Cutting planes from counting electrons and coupling spins: 5 electrons in 7 orbitals of HS···H···SH with H1 1.37 Å from S2 and 2.03 Å from S4

The reacting complex HS···H···SH, with H1 1.37 Å from S2 and 2.03 Å from S4, in a straight line. It lies in the xy plane. We keep 5 electrons in 7 localized ROHF/def2-SVP orbitals of the doublet, and freeze the other 30. Filled in the mean field: 1 = σ(H1–S2), 2 = pz(S4). Half filled: 3 = p(S4). Empty: 4 = σ*(H1–S2), 5 = outer pz(S4), 6 = outer dz²(S4), 7 = outer dyz(S4). Outer orbitals lie beyond the valence shells.

H = Σ h_pq E_pq + ½ Σ (pq|rs)(E_pq E_rs − δ_qr E_ps), where E_pq = a_p†a_q + b_p†b_q, and a and b annihilate up and down electrons. Our bounds are for this finite model, defined by these rounded integrals, with h_pq = h_qp, (pq|rs) = (qp|rs) = (rs|pq) and all others zero. Repulsion integrals under 8 were replaced by their mean field. All energies are in millihartree.
h11 = −1975, h22 = −1695, h33 = −1725, h44 = −1219, h55 = −706, h66 = −907, h77 = −904, h13 = 70, h14 = −177, h16 = −36, h25 = 201, h27 = 68, h34 = −39, h36 = −69, h46 = 58, h57 = 4
(11|11) = 610, (11|22) = 212, (11|33) = 250, (11|44) = 538, (11|55) = 210, (11|66) = 242, (11|77) = 230, (22|22) = 473, (22|33) = 412, (22|44) = 217, (22|55) = 446, (22|66) = 480, (22|77) = 489, (33|33) = 454, (33|44) = 254, (33|55) = 396, (33|66) = 446, (33|77) = 479, (44|44) = 526, (44|55) = 214, (44|66) = 245, (44|77) = 237, (55|55) = 439, (55|66) = 448, (55|77) = 458, (66|66) = 516, (66|77) = 505, (77|77) = 566
(13|13) = 23, (14|14) = 131, (16|16) = 9, (23|23) = 26, (25|25) = 81, (26|26) = 95, (27|27) = 81, (34|34) = 22, (35|35) = 10, (36|36) = 50, (37|37) = 79, (56|56) = 26, (57|57) = 27, (67|67) = 17
(11|13) = 52, (11|14) = 67, (11|16) = 36, (11|25) = −9, (11|27) = −34, (11|34) = −39, (11|36) = 40, (11|46) = 19, (22|13) = −40, (22|14) = 32, (22|25) = −97, (22|34) = 49, (22|46) = −16, (33|13) = −42, (33|14) = 37, (33|25) = −86, (33|34) = 50, (33|46) = −12, (44|13) = 36, (44|14) = 76, (44|16) = 22, (44|25) = −15, (44|27) = −33, (44|34) = −36, (44|36) = 36, (44|46) = 17, (55|13) = −37, (55|14) = 31, (55|25) = −98, (55|34) = 47, (55|46) = −14, (66|13) = −42, (66|14) = 40, (66|25) = −107, (66|34) = 52, (66|46) = −16, (77|13) = −50, (77|14) = 39, (77|16) = −9, (77|25) = −115, (77|34) = 60, (77|46) = −16
(13|14) = −19, (13|16) = 10, (13|25) = 12, (13|34) = −16, (14|27) = −12, (14|34) = 13, (14|36) = 14, (17|26) = −8, (17|37) = −12, (24|26) = −8, (25|34) = −19, (26|37) = 53, (26|47) = 12, (26|56) = −29, (27|36) = −29, (27|57) = −35, (36|46) = 9, (36|57) = 13, (37|45) = 8, (37|47) = 17, (37|56) = −16

How far can a lower bound on the energy E of the lowest doublet be raised by linear inequalities that can be derived by hand, with no new matrix conditions? The variational 2-RDM (two-electron reduced density matrix) lower bound, or bootstrap, is a semidefinite program. Its unknowns are the one- and two-body moments (expectation values), and it minimizes ⟨H⟩ under conditions that the true state meets. The moments that it finds, the minimizer, need not be those of any state. They can be taken real, and averaged over spin rotations and the changes of orbitals' signs that leave H unchanged. For an open shell, averaging over rotations makes the program smaller but the bound weaker. We start with the sum rules ⟨N⟩ = 5, ⟨E_pq N⟩ = 5⟨E_pq⟩ and ⟨S²⟩ = ¾, and with ⟨O†O⟩ ≥ 0 for every O that removes two electrons (the P condition), adds two (Q) or moves one (G). At each step we try several further conditions, and keep the cheapest that gains at least nine tenths as much as the best.

For orbital 1, say, n1 = E11, m1 = 2 − n1, q1 = n1 − 1, S1 is its spin, and z1, s1 and d1 project on zero, single and double occupation. A configuration lists the number of electrons in each orbital. The upper bound comes from a trial state, here the lowest doublet eigenvector, at −5890.049. Its main configurations, with their weights rounded down, are 2210000 98.1%, 0212000 0.80%, 2010020 0.25%, 2100011 0.24%, 2010002 0.17%, 2010200 0.15%. Numbers are computed in floating point unless they are called proved. Proved bounds are rounded outwards. Unproved energies and gains can be off by 1 in their last digit, as we round them so that they add up. Working uses the printed numbers, an expectation value given without working uses the unrounded moments, and a 0 may be a small number rounded.

Step 1. P, Q and G give −5894.086, which leaves a gap of 4.037. We show a few of the moments, rounded, in units of 10⁻⁴. We mostly pick ones that differ a lot from the trial state's, or that a test below depends on.
moment | meaning | trial state | minimizer
d7 | outer dyz(S4) doubly occupied | 18 | 37
q3 | excess electrons in p(S4) | −24 | 1181
s3 | p(S4) singly occupied | 9964 | 8800
S2·S7 | spin correlation of pz(S4) and outer dyz(S4) | −9 | −16
S3·S7 | spin correlation of p(S4) and outer dyz(S4) | 0 | −11
E73² | a pair from p(S4) to outer dyz(S4) | −1 | −209
E72E63 | electrons from pz(S4) to outer dyz(S4) and from p(S4) to outer dz²(S4) | 539 | 675
Against the trial state, the minimizer changes the terms of H that move no electrons by +5.37. Among the others, it saves most on moving two electrons from pz(S4) and p(S4) to outer dz²(S4) and outer dyz(S4) (−2.16), then a pair from p(S4) to outer dyz(S4) (−1.64), then an electron from σ(H1–S2) to σ*(H1–S2) (−1.11).

To find the numbered tests, we scan thousands of simple inequalities at the minimizer, and pick a few that it breaks, favouring short ones with a large estimated gain. For contrast, we sometimes add one that it meets.

(1) Let F be the part of H on σ*(H1–S2) and outer pz(S4), with the mean field of electrons outside (2 in orbital 1, 2 in orbital 2, 1 in orbital 3), which makes h44 = 403, h55 = 916 and h45 = 0.
Diagonalizing it for each number of electrons and spin that can occur there, and rounding down to eighths, shows that F is at least: (0, 0) 0, (1, ½) 403, (2, 0) 1332, (2, 1) 1533, (3, ½) 2676, (4, 0) 4459.
With X = n4 + n5 and T = S4 + S5, it follows that F ≥ L = 217 X + 224 X² − 52 T². This is a subsystem constraint.
As plain numbers, the minimizer has ⟨F⟩ = 18.77, ⟨X⟩ = 0.0241, ⟨X²⟩ = 0.0564 and ⟨T²⟩ = 0.0005, so ⟨F − L⟩ = 18.77 − 217(0.0241) − 224(0.0564) + 52(0.0005) ≈ 0.93, so it holds. The trial state gives 1.65.

(2) The spin of outer dyz(S4) can't pair fully with pz(S4) and p(S4) at once. They have spin j ≤ 1, and its product with a spin ½ is at least −(j + 1)/2. So S7·(S2 + S3) ≥ −s7.
⟨s7 + S2·S7 + S3·S7⟩ = 2 + (−16) + (−11) = −25, which is impossible. The trial state gives 17.2. Mixing in 25/42.2 ≈ 59% of the trial state would repair it, so alone it can close at most that much of the gap.

(3) While outer dyz(S4) holds one electron, the other orbitals have spin 0 or 1, to make ½ in all. Then S7·S = ½(S² + S7² − (S − S7)²) is ¾ or −¼. So S7·S ≥ −¼ s7.
⟨S7·S⟩ = ⟨¾ s7 + S1·S7 + S2·S7 + S3·S7 + S4·S7 + S5·S7 + S6·S7⟩ = ¾(2) + 0 + (−16) + (−11) + (−1) + 0 + 3 = −23.5
⟨¼ s7 + S7·S⟩ = ¼(2) + (−23.5) = −23, which is impossible. The trial state gives 22.4. So alone it can close at most 23/45.4 ≈ 51% of the gap.

(4) An odd number of electrons in pz(S4) leaves a net spin. With Y = m2 − 1 and T = S2 + 2 S7, Y + 2Tz is odd, so its square is at least 1, and averaging over rotations gives 3Y² + 4T² ≥ 3.
⟨Y²⟩ = ⟨1 − m2 + 2 z2⟩ = 10000 − 1383 + 2(61) = 8739
⟨T²⟩ = ⟨¾ s2 + 3 s7 + 4 S2·S7⟩ = ¾(1261) + 3(2) + 4(−16) ≈ 888
⟨3Y² + 4T² − 3⟩ = 3(8739) + 4(888) − 30000 = −231, which is impossible. The trial state gives 169. So alone it can close at most 231/400 ≈ 58% of the gap.

A condition's cost is its number of Lagrange multipliers: one for an equation or inequality, and r(r + 1)/2 for each spin block with r rows, which makes 3724 for P, Q and G. Its gain is the rise in the bound when we add it and solve again.
condition | cost | gain
(2) alone | 1 | 0.305
(3) alone | 1 | 0.179
(4) alone | 1 | 0.190
(3) for every choice of orbitals | 7 | 0.282
(4) for every choice of orbitals | 42 | 0.471
(2) for every choice of orbitals | 105 | 0.551
We keep (2) for every choice of orbitals, and the gap falls to 3.486.

Step 2. The unit is now 10⁻⁵.
moment | meaning | trial state | minimizer
s3 | p(S4) singly occupied | 99644 | 92115
S2·S3 | spin correlation of pz(S4) and p(S4) | 0 | 449
S2·S5 | spin correlation of pz(S4) and outer pz(S4) | −27 | −59
S2·S6 | spin correlation of pz(S4) and outer dz²(S4) | −160 | −254
E62E73 | electrons from pz(S4) to outer dz²(S4) and from p(S4) to outer dyz(S4) | −6595 | −8172

(5) W = 2 S2·S6 + S3·S6 vanishes unless outer dz²(S4) has an unpaired electron. If only orbital 2 has one too, W ≥ −3/2, and if only 3 has, W ≥ −¾. If both have, W is ¾ in the quartet and −¾ ± ½√3 in the doublets. So, rounding down, W ≥ −(13/8) s6.
⟨(13/8) s6 + 2 S2·S6 + S3·S6⟩ = (13/8)(318) + 2(−254) + (−63) ≈ −54, which is impossible. The trial state gives 129. So alone it can close at most 54/183 ≈ 30% of the gap.

(6) The spin of pz(S4) can couple to outer pz(S4) only while that holds one electron, and S2·S5 is −¾ in a singlet and ¼ in a triplet. So S2·S5 ≥ −¾ s5.
⟨¾ s5 + S2·S5⟩ = ¾(61) + (−59) = −13.25, which is impossible. The trial state gives 0.5.

(7) Let T = S1 + S3, the spin of σ(H1–S2) and p(S4), and R = S − T. They must couple to spin ½, so T·S = ½(S² + T² − R²) is 0 if T² = 0, and otherwise has these ranges: T² = ¾, −¼ to ¾; T² = 2, −½ to 1. So T² − T·S ≥ 0.
⟨T·R⟩ = ⟨S1·S2 + S1·S4 + S1·S5 + S1·S6 + S1·S7 + S2·S3 + S3·S4 + S3·S5 + S3·S6 + S3·S7⟩ = 1 + 5 + 1 + 1 + 1 + 449 + (−26) + 32 + (−63) + (−43) = 358
With T·S = T² + T·R, ⟨T² − T·S⟩ = ⟨−T·R⟩ = −358, which is impossible. The trial state gives 55.

condition | cost | gain
(5) alone | 1 | 0.030
(6) alone | 1 | 0.022
(7) alone | 1 | 0.106
(5), (6) and (7) | 3 | 0.136
(3) for every choice of orbitals | 7 | 0.004
(7) for every choice of orbitals | 21 | 0.167
(6) for every choice of orbitals | 42 | 0.029
(4) for every choice of orbitals | 42 | 0.029
(5) for every choice of orbitals | 210 | 0.059
The last addition has cut the gain of (3) for every choice of orbitals from 0.282 to 0.004. We keep (7) for every choice of orbitals, and the gap falls to 3.319.

Step 3.
moment | meaning | trial state | minimizer
d7 | outer dyz(S4) doubly occupied | 177 | 274
q3 | excess electrons in p(S4) | −242 | 7024
s3 | p(S4) singly occupied | 99644 | 92739
m1n4 | holes in σ(H1–S2) times electrons in σ*(H1–S2) | 3489 | 3925
E62E73 | electrons from pz(S4) to outer dz²(S4) and from p(S4) to outer dyz(S4) | −6595 | −8189

(8) The spin of outer dz²(S4) can couple to outer dyz(S4) only while that holds one electron. So S6·S7 ≤ ¼ s7.
⟨¼ s7 − S6·S7⟩ = ¼(159) − 63 = −23.25, which is impossible. The trial state gives 11.3. So alone it can close at most 23.25/34.55 ≈ 67% of the gap.

(9) An odd number of electrons in σ(H1–S2), p(S4) and σ*(H1–S2) leaves a net spin. With Y = m1 + q3 − n4 and T = S1 + S3 + S4, Y + 2Tz is odd, so 3Y² + 4T² ≥ 3.
⟨Y²⟩ = ⟨1 + m1 + n4 + 2 z1 − s3 + 2 d4 + 2 m1q3 − 2 m1n4 − 2 q3n4⟩ = 100000 + 2061 + 1996 + 2(995) − 92739 + 2(966) + 2(−341) − 2(3925) − 2(−158) = 7024
⟨T²⟩ = ⟨¾ s1 + ¾ s3 + ¾ s4 + 2 S1·S3 + 2 S1·S4 + 2 S3·S4⟩ = ¾(70) + ¾(92739) + ¾(64) + 2(−55) + 2(6) + 2(−47) ≈ 69463
⟨3Y² + 4T² − 3⟩ = 3(7024) + 4(69463) − 300000 = −1076, which is impossible. The trial state gives 1287. So alone it can close at most 1076/2363 ≈ 46% of the gap.

(10) An orbital that is empty or doubly occupied acts as a spin ½ (Anderson's pseudospin), which adding a pair flips. W = ¼[(n1 − 1)(n3 − 1) + (E13² + E31²)] is a product of the pseudospins of σ(H1–S2) and p(S4). It is ¼ or −¾ if neither is singly occupied, and otherwise 0. So W ≤ ¼(1 − s3).
⟨¼(1 − s3) − W⟩ = ⟨¼ − ¼ q3 − ¼ s3 + ¼ m1q3 − ½ E31²⟩ = 25000 − ¼(7024) − ¼(92739) + ¼(−341) − ½(194) = −123, which is impossible. The trial state gives 164. So alone it can close at most 123/287 ≈ 43% of the gap.

condition | cost | gain
(8) alone | 1 | 0.015
(9) alone | 1 | 0.023
(10) alone | 1 | 0.013
(5) alone | 1 | 0.012
(8) for every choice of orbitals | 42 | 0.015
(10) for every choice of orbitals | 42 | 0.015
(9) for every choice of orbitals | 105 | 0.023
(5) for every choice of orbitals | 210 | 0.034
We keep (5) for every choice of orbitals, and the gap falls to 3.285.

In one more step we solve with 6 conditions, but the one that we would keep narrows the gap by under 1%. We stop without it.

Erdahl's T1 condition is ⟨O†O + OO†⟩ ≥ 0 for any sum O of products of three annihilators. The three-body terms cancel. T2 is like T1, but for products of a creator followed by two annihilators. T2′ extends T2 by letting each of its two squares add its own single annihilators, on any of the same orbitals, to O.
These three additions cost 336, and close 19% of the gap. Leaving out each addition in turn would lose 0.001, 0.142 and 0.034. For comparison, P, Q and G would leave 2.234 with all of T1 at a cost of 6958, or 0.123 with all of T2′ at a cost of 74781. On top of all of T2′, our inequalities would still gain 0.003, so it doesn't imply them all.

For the member of the multiplet with Sz = S, which S₊ annihilates, instead of the average over rotations, P, Q and G alone would cost 10675 and leave an energy gap of 1.227.

For the conditions that we kept, the Lagrange multipliers write H as a constant plus terms with nonnegative expectation values (a sum-of-squares certificate, too long to print). Rounding them and the trial state, checking in exact arithmetic and rounding the result outwards proves −5893.335 ≤ E ≤ −5890.049.
Evaluating the certificate in the trial state shows where the remaining gap is, rounded so as to add up: 0.569 in P, 0.274 in Q, 1.926 in G, 0.051 in (2) for every choice of orbitals, 0.046 in (7) for every choice of orbitals and 0.419 in (5) for every choice of orbitals.